Example 1. Bounds on the energy as C1–C2 changes: fluoroacetylene, in 6-31G

Fluoroacetylene (C₂HF, SMILES C#CF, with its heavy atoms numbered from the left). Its nuclei are fixed at these points, in Å:
C1 0 0 1.291
C2 0 0 0.098
F 0 0 −1.185
H 0 0 2.337
We keep 16 electrons in 26 localized RHF/6-31G orbitals, and freeze 6 core electrons. They are 8 filled, 5 empty valence and 13 outer. We vary C1–C2, and find the orbitals anew at each point.

At each point H is the Hamiltonian in those orbitals, defined by its integrals rounded to doubles, and E₀ is its lowest singlet energy, in this finite basis and not the continuum. Energies are in millihartree, measured from −175.58228 hartree. Hartree–Fock means the solution that our iterations reach, which need not be the lowest. Bounds are proved, rounding errors included, and other numbers are only computed. The bounds are rounded outwards, and the windows between them come from the printed numbers. A solve can stop short of its optimum, usually by under 0.1 millihartree, so two solves of the same program can differ slightly.

A lower bound L comes from a semidefinite program that writes H − L as a sum of squares, plus terms that vanish at this electron number and spin. The P, Q and G conditions supply the squares O†O in which O is a sum of terms a_p a_q (P), of terms a†_p a†_q (Q), or of terms a†_p a_q and a constant (G). The T2′ condition supplies (C + u)†(C + u) + (C + v)(C + v)†, whose three-body parts cancel. Here C is a sum of cubic terms a†_p a_q a_r, and u and v are sums of single annihilators. The T1 condition supplies C†C + CC† with C a sum of terms a_p a_q a_r. For a singlet, T1 and T2′ each split by the spin of C, into a doublet and a quartet part. The quartet part of T2′ has no u or v, so it is plain T2. The dual program minimizes the energy over one- and two-electron density matrices that give the vanishing terms a zero mean and no allowed square a negative one. No real state need have these relaxed density matrices. A square's mean is a quadratic form in its coefficients, so each condition says that this form's matrix has no negative eigenvalue. To write it, we normal-order the terms with respect to Hartree–Fock, and count distinct products of spin-orbital operators as orthonormal.

In the tables of lower bounds, each row adds its own conditions to P, Q and G. T2′ there means its doublet part. Some rows restrict the index triples pqr of C, but not u and v. Occupied means filled in Hartree–Fock, and outer orbitals are the empty ones beyond the valence shells. Before the bound comes the lowest eigenvalue of the added matrix at the relaxed density matrices of P, Q and G, in thousandths. A negative eigenvalue is a violation, and any above −0.05 is shown as 0. The charge is the net charge of C2 and F, from intrinsic atomic orbitals (built on a minimal ANO-RCC basis), with each outer orbital counted on its own atom.

Upper bounds come from selected-CI trial states of up to about a million determinants. For each state we try two or more choices of orbitals and starting point, suggested by a rough solve with the whole T2′ doublet, and keep the most promising. The number in brackets after each upper bound is the state's second-order perturbation correction, which estimates how far the bound is from the truth, unless the search has missed a lower state. Where a second-order correction has too many terms to sum, we estimate it from a random sample of them. After the rough solve, each solve starts near the trial state's density matrices or from an earlier solution, so a relaxed value that hardly affects the lower bound can stay too close to the trial state's.

To gauge the correlation, we look at some of the strongest pair excitations, which move both electrons of a filled orbital i to an empty one a. Each couples to Hartree–Fock by K = (ia|ia) and lies Δ above it, so mixing in that one alone changes the energy by Δ/2 − √(Δ²/4 + K²). We also test some standard approximations, for the same H, against the bounds, and round them towards the bounds. The Hartree–Fock and coupled-cluster equations have several solutions, and we give the ones that our iterations reach. Our Hartree–Fock solution need not be the lowest, and the approximations' errors depend on it. A leading U means that the method starts from unrestricted Hartree–Fock. Such a method mixes spins, so it may describe a lower state of another spin. We seek an unrestricted Hartree–Fock solution from ten random starts, go on with the most promising, and give it wherever it converges to more than 0.1 below the restricted one. We discard a search that doesn't converge, even if it has already gone far lower.

At 1.19 Å.
Hartree–Fock gives 0.0.
Pair excitations: πx(C1–C2) → πx*(C1–C2) has K = 141 and Δ = 825, which give −23.4; σ(C2–F) → σ*(C2–F) has K = 196 and Δ = 2535, which give −15.1.
Approximations: MP2 −300.4, CCSD −310.6, CCSD(T) −319.1.
The trial state has the natural occupations …, 1.92, 1.92, 0.07, 0.07, … and the charge 0.07, and gives E₀ ≤ −319.1 (−1.4).
conditions | T2′ triples | lowest eigenvalue | E₀ ≥ | window | relaxed charge
P, Q and G alone | 0 | – | −388.4 | 69.3 | 0.07
T1 | – | −14.0 | −368.5 | 49.4 | 0.07
T2 quartet | – | −11.8 | −363.2 | 44.1 | 0.07
T2′ with q and r occupied | 1664 | −15.4 | −366.9 | 47.8 | 0.06
T2′ with at least two indices occupied | 3968 | −21.2 | −354.9 | 35.8 | 0.07
T2′ in full | 17576 | −27.9 | −323.1 | 4.0 | 0.07
Too high: MP2 by at least 18.7 and CCSD by at least 8.5. Between the bounds or within 0.1 of them: CCSD(T).

At 1.40 Å, where the nuclei that differ from the full geometry above are at C2 0 0 −0.109; F 0 0 −1.392.
Hartree–Fock gives 76.4, and unrestricted 55.2 with ⟨S²⟩ = 0.92.
Pair excitations: πx(C1–C2) → πx*(C1–C2) has K = 144 and Δ = 603, which give −32.6; σ(C2–F) → σ*(C2–F) has K = 197 and Δ = 2591, which give −14.9.
Approximations: MP2 −262.6, CCSD −266.3, CCSD(T) −279.1, UMP2 −201.3, UCCSD −264.2, UCCSD(T) −275.6.
The trial state has the natural occupations …, 1.88, 1.88, 0.12, 0.12, … and the charge 0.05, and gives E₀ ≤ −279.4 (−1.9).
conditions | T2′ triples | lowest eigenvalue | E₀ ≥ | window | relaxed charge
P, Q and G alone | 0 | – | −357.3 | 77.9 | 0.06
T1 | – | −18.4 | −335.7 | 56.3 | 0.06
T2 quartet | – | −13.0 | −330.9 | 51.5 | 0.06
T2′ with q and r occupied | 1664 | −18.1 | −339.0 | 59.6 | 0.05
T2′ with at least two indices occupied | 3968 | −25.3 | −325.1 | 45.7 | 0.06
T2′ in full | 17576 | −36.0 | −284.8 | 5.4 | 0.05
Too high: MP2 by at least 16.8, CCSD by at least 13.1, CCSD(T) by at least 0.3, UMP2 by at least 78.1, UCCSD by at least 15.2 and UCCSD(T) by at least 3.8.

At 1.65 Å, where the nuclei that differ from the full geometry above are at C2 0 0 −0.359; F 0 0 −1.642.
Hartree–Fock gives 242.8, and unrestricted 140.8 with ⟨S²⟩ = 1.72.
Pair excitations: πx(C1–C2) → πx*(C1–C2) has K = 150 and Δ = 425, which give −47.6; σ(C1–C2) → σ*(C1–C2) has K = 151 and Δ = 1613, which give −14.0.
Approximations: MP2 −155.3, CCSD −146.0, CCSD(T) −167.4, UMP2 −81.2, UCCSD −141.8, UCCSD(T) −154.4.
The trial state has the natural occupations …, 1.78, 1.78, 0.21, 0.21, … and the charge 0.03, and gives E₀ ≤ −166.8 (−2.7).
conditions | T2′ triples | lowest eigenvalue | E₀ ≥ | window | relaxed charge
P, Q and G alone | 0 | – | −256.7 | 89.9 | 0.03
T1 | – | −29.5 | −233.6 | 66.8 | 0.03
T2 quartet | – | −15.3 | −229.8 | 63.0 | 0.03
T2′ with q and r occupied | 1664 | −22.9 | −242.9 | 76.1 | 0.03
T2′ with at least two indices occupied | 3968 | −33.4 | −227.4 | 60.6 | 0.03
T2′ in full | 17576 | −48.5 | −175.2 | 8.4 | 0.03
Too high: MP2 by at least 11.5, CCSD by at least 20.8, UMP2 by at least 85.6, UCCSD by at least 25.0 and UCCSD(T) by at least 12.4. Between the bounds or within 0.1 of them: CCSD(T).

At 2.00 Å, where the nuclei that differ from the full geometry above are at C2 0 0 −0.709; F 0 0 −1.992.
Hartree–Fock gives 461.7, and unrestricted 220.0 with ⟨S²⟩ = 2.44.
Pair excitations: πx(C1–C2) → πx*(C1–C2) has K = 153 and Δ = 297, which give −64.7; σ(C2–F) → σ*(C2–F) has K = 187 and Δ = 2673, which give −13.0.
Approximations: MP2 −13.9, CCSD −3.2, CCSD(T) −55.5, UMP2 25.0, UCCSD −15.3, UCCSD(T) −24.1.
The trial state has the natural occupations …, 1.52, 1.52, 0.41, 0.41, … and the charge −0.02, and gives E₀ ≤ −36.4 (−4.7).
conditions | T2′ triples | lowest eigenvalue | E₀ ≥ | window | relaxed charge
P, Q and G alone | 0 | – | −155.2 | 118.8 | 0.01
T1 | – | −73.5 | −126.2 | 89.8 | 0.01
T2 quartet | – | −48.1 | −124.3 | 87.9 | 0.01
T2′ with q and r occupied | 1664 | −27.0 | −146.7 | 110.3 | 0.01
T2′ with at least two indices occupied | 3968 | −48.3 | −131.6 | 95.2 | 0.01
T2′ in full | 17576 | −93.0 | −54.3 | 17.9 | −0.01
Too low: CCSD(T) by at least 1.2. Too high: MP2 by at least 22.5, CCSD by at least 33.2, UMP2 by at least 61.4, UCCSD by at least 21.1 and UCCSD(T) by at least 12.3.

At 2.45 Å, where the nuclei that differ from the full geometry above are at C2 0 0 −1.159; F 0 0 −2.442.
Hartree–Fock gives 622.9, and unrestricted 230.4 with ⟨S²⟩ = 1.60.
Pair excitations: πx(C1–C2) → πx*(C1–C2) has K = 133 and Δ = 332, which give −46.7; σ(C2–F) → σ*(C2–F) has K = 182 and Δ = 2729, which give −12.1.
Approximations: MP2 182.7, CCSD 123.3, CCSD(T) −150.8, UMP2 16.7, UCCSD −20.1, UCCSD(T) −36.0.
The trial state has the natural occupations …, 1.90, 0.69, 0.69, 0.38, … and the charge −0.01, and gives E₀ ≤ −18.6 (−4.7).
conditions | T2′ triples | lowest eigenvalue | E₀ ≥ | window | relaxed charge
P, Q and G alone | 0 | – | −134.6 | 116.0 | 0.04
T1 | – | −40.4 | −105.4 | 86.8 | 0.01
T2 quartet | – | −32.6 | −108.0 | 89.4 | 0.03
T2′ with q and r occupied | 1664 | −11.9 | −128.3 | 109.7 | 0.03
T2′ with at least two indices occupied | 3968 | −48.1 | −116.6 | 98.0 | 0.02
T2′ in full | 17576 | −88.9 | −40.5 | 21.9 | 0.03
Too low: CCSD(T) by at least 110.3. Too high: MP2 by at least 201.3, CCSD by at least 141.9 and UMP2 by at least 35.3. Between the bounds or within 0.1 of them: UCCSD and UCCSD(T).

At 3.00 Å, where the nuclei that differ from the full geometry above are at C2 0 0 −1.709; F 0 0 −2.992.
Hartree–Fock gives 701.2, and unrestricted 212.7 with ⟨S²⟩ = 1.41.
Pair excitations: πx(C1–C2) → πx*(C1–C2) has K = 123 and Δ = 371, which give −37.1; σ(C2–F) → σ*(C2–F) has K = 179 and Δ = 2742, which give −11.6.
Approximations: MP2 254.4, CCSD 352.6, CCSD(T) 208.3, UMP2 −1.2. Our UCCSD iterations don't converge.
The trial state has the natural occupations …, 1.92, 1.11, 0.89, 0.06, … and the charge 0.00, and gives E₀ ≤ −35.9 (−3.0).
conditions | T2′ triples | lowest eigenvalue | E₀ ≥ | window | relaxed charge
P, Q and G alone | 0 | – | −133.4 | 97.5 | 0.03
T1 | – | −33.2 | −106.9 | 71.0 | 0.02
T2 quartet | – | −24.7 | −110.2 | 74.3 | 0.03
T2′ with q and r occupied | 1664 | −12.0 | −127.3 | 91.4 | 0.03
T2′ with at least two indices occupied | 3968 | −31.6 | −116.5 | 80.6 | 0.02
T2′ in full | 17576 | −65.7 | −51.7 | 15.8 | 0.04
Too high: MP2 by at least 290.3, CCSD by at least 388.5, CCSD(T) by at least 244.2 and UMP2 by at least 34.7.

The best bounds put the energy relative to 1.19 Å in these intervals.
point | at least | at most
1.40 Å | 34.3 | 43.7
1.65 Å | 143.9 | 156.3
2.00 Å | 264.8 | 286.7
2.45 Å | 278.6 | 304.5
3.00 Å | 267.4 | 287.2
They prove that 1.19 Å is the lowest of these points.

Example 2. Bounds on the energy as C2–F changes: fluoroacetylene, in cc-pVDZ

The definitions and methods carry over from above, with every symbol now referring to this example.

Fluoroacetylene (C₂HF, SMILES C#CF, with its heavy atoms numbered from the left). Its nuclei are fixed at these points, in Å:
C1 0 0 1.291
C2 0 0 0.098
F 0 0 −1.185
H 0 0 2.337
We keep 16 electrons in 44 localized RHF/cc-pVDZ orbitals, and freeze 6 core electrons. They are 8 filled, 5 empty valence and 31 outer. We vary C2–F, and find the orbitals anew at each point.

Energies are in millihartree, measured from −175.65586 hartree.

In the tables of lower bounds, each row adds its own conditions to P, Q and G. Before the bound comes the lowest eigenvalue of the added matrix at the relaxed density matrices of P, Q and G (in the last row, of T1 and the T2 quartet at those of T2′), in thousandths. The charge is the net charge of F, from intrinsic atomic orbitals (built on a minimal ANO-RCC basis), with each outer orbital counted on its own atom.

Our Hartree–Fock solution need not be the lowest, and the approximations' errors depend on it.

At 1.28 Å.
Hartree–Fock gives 0.0.
Pair excitations: πx(C1–C2) → πx*(C1–C2) has K = 134 and Δ = 840, which give −20.9; σ(C2–F) → σ*(C2–F) has K = 193 and Δ = 2588, which give −14.3.
Approximations: MP2 −435.2, CCSD −448.8, CCSD(T) −463.3.
The trial state has the natural occupations …, 1.92, 1.92, 0.07, 0.07, … and the charge −0.17, and gives E₀ ≤ −453.7 (−9.3).
conditions | T2′ triples | lowest eigenvalue | E₀ ≥ | window | relaxed charge
P, Q and G alone | 0 | – | −581.9 | 128.2 | −0.12
T1 | – | −11.6 | −569.6 | 115.9 | −0.12
T2 quartet | – | −10.6 | −546.3 | 92.6 | −0.13
T2′ with a repeated index | 5720 | −7.1 | −574.9 | 121.2 | −0.13
T2′ with at most one outer index | 17914 | −26.0 | −493.4 | 39.7 | −0.16
T2′ in full | 85184 | −32.5 | −468.5 | 14.8 | −0.16
T2′, T1 and the T2 quartet | – | 0 | −468.5 | 14.8 | −0.16
Too high: MP2 by at least 18.5 and CCSD by at least 4.9. Between the bounds or within 0.1 of them: CCSD(T).

At 1.50 Å, where the nuclei that differ from the full geometry above are at F 0 0 −1.401.
Hartree–Fock gives 38.8.
Pair excitations: σ(C2–F) → σ*(C2–F) has K = 205 and Δ = 1664, which give −24.9; πx(C1–C2) → πx*(C1–C2) has K = 136 and Δ = 804, which give −22.4.
Approximations: MP2 −406.7, CCSD −420.9, CCSD(T) −436.7.
The trial state has the natural occupations …, 1.92, 1.92, 0.07, 0.07, … and the charge −0.21, and gives E₀ ≤ −428.2 (−9.0).
conditions | T2′ triples | lowest eigenvalue | E₀ ≥ | window | relaxed charge
P, Q and G alone | 0 | – | −555.0 | 126.8 | −0.16
T1 | – | −14.1 | −543.6 | 115.4 | −0.16
T2 quartet | – | −11.2 | −520.4 | 92.2 | −0.16
T2′ with a repeated index | 5720 | −7.8 | −547.5 | 119.3 | −0.16
T2′ with at most one outer index | 17914 | −28.8 | −466.6 | 38.4 | −0.19
T2′ in full | 85184 | −35.0 | −442.8 | 14.6 | −0.19
T2′, T1 and the T2 quartet | – | 0 | −442.8 | 14.6 | −0.19
Too high: MP2 by at least 21.5 and CCSD by at least 7.3. Between the bounds or within 0.1 of them: CCSD(T).

At 1.80 Å, where the nuclei that differ from the full geometry above are at F 0 0 −1.702.
Hartree–Fock gives 128.7, and unrestricted 108.5 with ⟨S²⟩ = 0.75.
Pair excitations: σ(C2–F) → σ*(C2–F) has K = 215 and Δ = 951, which give −46.3; πy(C1–C2) → πy*(C1–C2) has K = 137 and Δ = 783, which give −23.3.
Approximations: MP2 −332.5, CCSD −348.6, CCSD(T) −367.8, UMP2 −275.8, UCCSD −344.8, UCCSD(T) −363.7.
The trial state has the natural occupations …, 1.91, 1.87, 0.13, 0.07, … and the charge −0.18, and gives E₀ ≤ −360.7 (−8.2).
conditions | T2′ triples | lowest eigenvalue | E₀ ≥ | window | relaxed charge
P, Q and G alone | 0 | – | −490.2 | 129.5 | −0.15
T1 | – | −18.7 | −478.9 | 118.2 | −0.14
T2 quartet | – | −14.2 | −455.6 | 94.9 | −0.15
T2′ with a repeated index | 5720 | −13.6 | −481.8 | 121.1 | −0.15
T2′ with at most one outer index | 17914 | −40.8 | −399.0 | 38.3 | −0.18
T2′ in full | 85184 | −47.7 | −375.3 | 14.6 | −0.18
T2′, T1 and the T2 quartet | – | −0.3 | −375.2 | 14.5 | −0.18
Too high: MP2 by at least 28.2, CCSD by at least 12.1, UMP2 by at least 84.9 and UCCSD by at least 15.9. Between the bounds or within 0.1 of them: CCSD(T) and UCCSD(T).

At 2.15 Å, where the nuclei that differ from the full geometry above are at F 0 0 −2.051.
Hartree–Fock gives 222.7, and unrestricted 122.9 with ⟨S²⟩ = 1.20.
Pair excitations: σ(C2–F) → σ*(C2–F) has K = 223 and Δ = 574, which give −76.5; πy(C1–C2) → πy*(C1–C2) has K = 138 and Δ = 775, which give −23.8.
Approximations: MP2 −260.6, CCSD −282.0, CCSD(T) −309.5, UMP2 −224.8, UCCSD −280.5, UCCSD(T) −296.8.
The trial state has the natural occupations …, 1.91, 1.69, 0.31, 0.07, … and the charge −0.11, and gives E₀ ≤ −302.2 (−7.8).
conditions | T2′ triples | lowest eigenvalue | E₀ ≥ | window | relaxed charge
P, Q and G alone | 0 | – | −439.5 | 137.3 | −0.11
T1 | – | −25.7 | −426.6 | 124.4 | −0.10
T2 quartet | – | −26.0 | −404.2 | 102.0 | −0.10
T2′ with a repeated index | 5720 | −19.2 | −430.0 | 127.8 | −0.11
T2′ with at most one outer index | 17914 | −53.9 | −342.3 | 40.1 | −0.12
T2′ in full | 85184 | −60.1 | −318.2 | 16.0 | −0.11
T2′, T1 and the T2 quartet | – | −2.0 | −317.7 | 15.5 | −0.11
Too high: MP2 by at least 41.6, CCSD by at least 20.2, UMP2 by at least 77.4, UCCSD by at least 21.7 and UCCSD(T) by at least 5.4. Between the bounds or within 0.1 of them: CCSD(T).

At 2.55 Å, where the nuclei that differ from the full geometry above are at F 0 0 −2.452.
Hartree–Fock gives 302.0, and unrestricted 124.5 with ⟨S²⟩ = 1.31.
Pair excitations: σ(C2–F) → σ*(C2–F) has K = 234 and Δ = 389, which give −109.8; πy(C1–C2) → πy*(C1–C2) has K = 138 and Δ = 771, which give −24.0.
Approximations: MP2 −214.2, CCSD −242.0, CCSD(T) −287.1, UMP2 −215.0, UCCSD −261.7, UCCSD(T) −272.9.
The trial state has the natural occupations …, 1.91, 1.42, 0.58, 0.08, … and the charge −0.04, and gives E₀ ≤ −273.0 (−8.8).
conditions | T2′ triples | lowest eigenvalue | E₀ ≥ | window | relaxed charge
P, Q and G alone | 0 | – | −416.7 | 143.7 | −0.08
T1 | – | −29.1 | −403.7 | 130.7 | −0.05
T2 quartet | – | −32.0 | −381.2 | 108.2 | −0.06
T2′ with a repeated index | 5720 | −22.0 | −407.3 | 134.3 | −0.08
T2′ with at most one outer index | 17914 | −48.2 | −314.8 | 41.8 | −0.08
T2′ in full | 85184 | −50.8 | −292.2 | 19.2 | −0.08
T2′, T1 and the T2 quartet | – | −3.8 | −290.0 | 17.0 | −0.06
Too high: MP2 by at least 58.8, CCSD by at least 31.0, UMP2 by at least 58.0, UCCSD by at least 11.3 and UCCSD(T) by at least 0.1. Between the bounds or within 0.1 of them: CCSD(T).

At 3.15 Å, where the nuclei that differ from the full geometry above are at F 0 0 −3.051.
Hartree–Fock gives 377.4, and unrestricted 124.7 with ⟨S²⟩ = 1.33.
Pair excitations: σ(C2–F) → σ*(C2–F) has K = 252 and Δ = 284, which give −147.3; πy(C1–C2) → πy*(C1–C2) has K = 138 and Δ = 769, which give −24.0.
Approximations: MP2 −205.0, CCSD −222.3, CCSD(T) −298.8, UMP2 −212.7, UCCSD −258.4, UCCSD(T) −268.9.
The trial state has the natural occupations …, 1.91, 1.15, 0.85, 0.08, … and the charge 0.00, and gives E₀ ≤ −263.0 (−8.3).
conditions | T2′ triples | lowest eigenvalue | E₀ ≥ | window | relaxed charge
P, Q and G alone | 0 | – | −408.3 | 145.3 | −0.07
T1 | – | −27.2 | −396.5 | 133.5 | −0.03
T2 quartet | – | −29.1 | −372.5 | 109.5 | −0.05
T2′ with a repeated index | 5720 | −12.0 | −399.1 | 136.1 | −0.06
T2′ with at most one outer index | 17914 | −52.1 | −306.2 | 43.2 | −0.06
T2′ in full | 85184 | −54.8 | −286.1 | 23.1 | −0.07
T2′, T1 and the T2 quartet | – | −4.2 | −283.2 | 20.2 | −0.05
Too low: CCSD(T) by at least 15.6. Too high: MP2 by at least 58.0, CCSD by at least 40.7, UMP2 by at least 50.3 and UCCSD by at least 4.6. Between the bounds or within 0.1 of them: UCCSD(T).

The best bounds put the energy relative to 1.28 Å in these intervals.
point | at least | at most
1.50 Å | 10.9 | 40.3
1.80 Å | 78.5 | 107.8
2.15 Å | 136.0 | 166.3
2.55 Å | 163.7 | 195.5
3.15 Å | 170.5 | 205.5
They prove that 1.28 Å is the lowest of these points.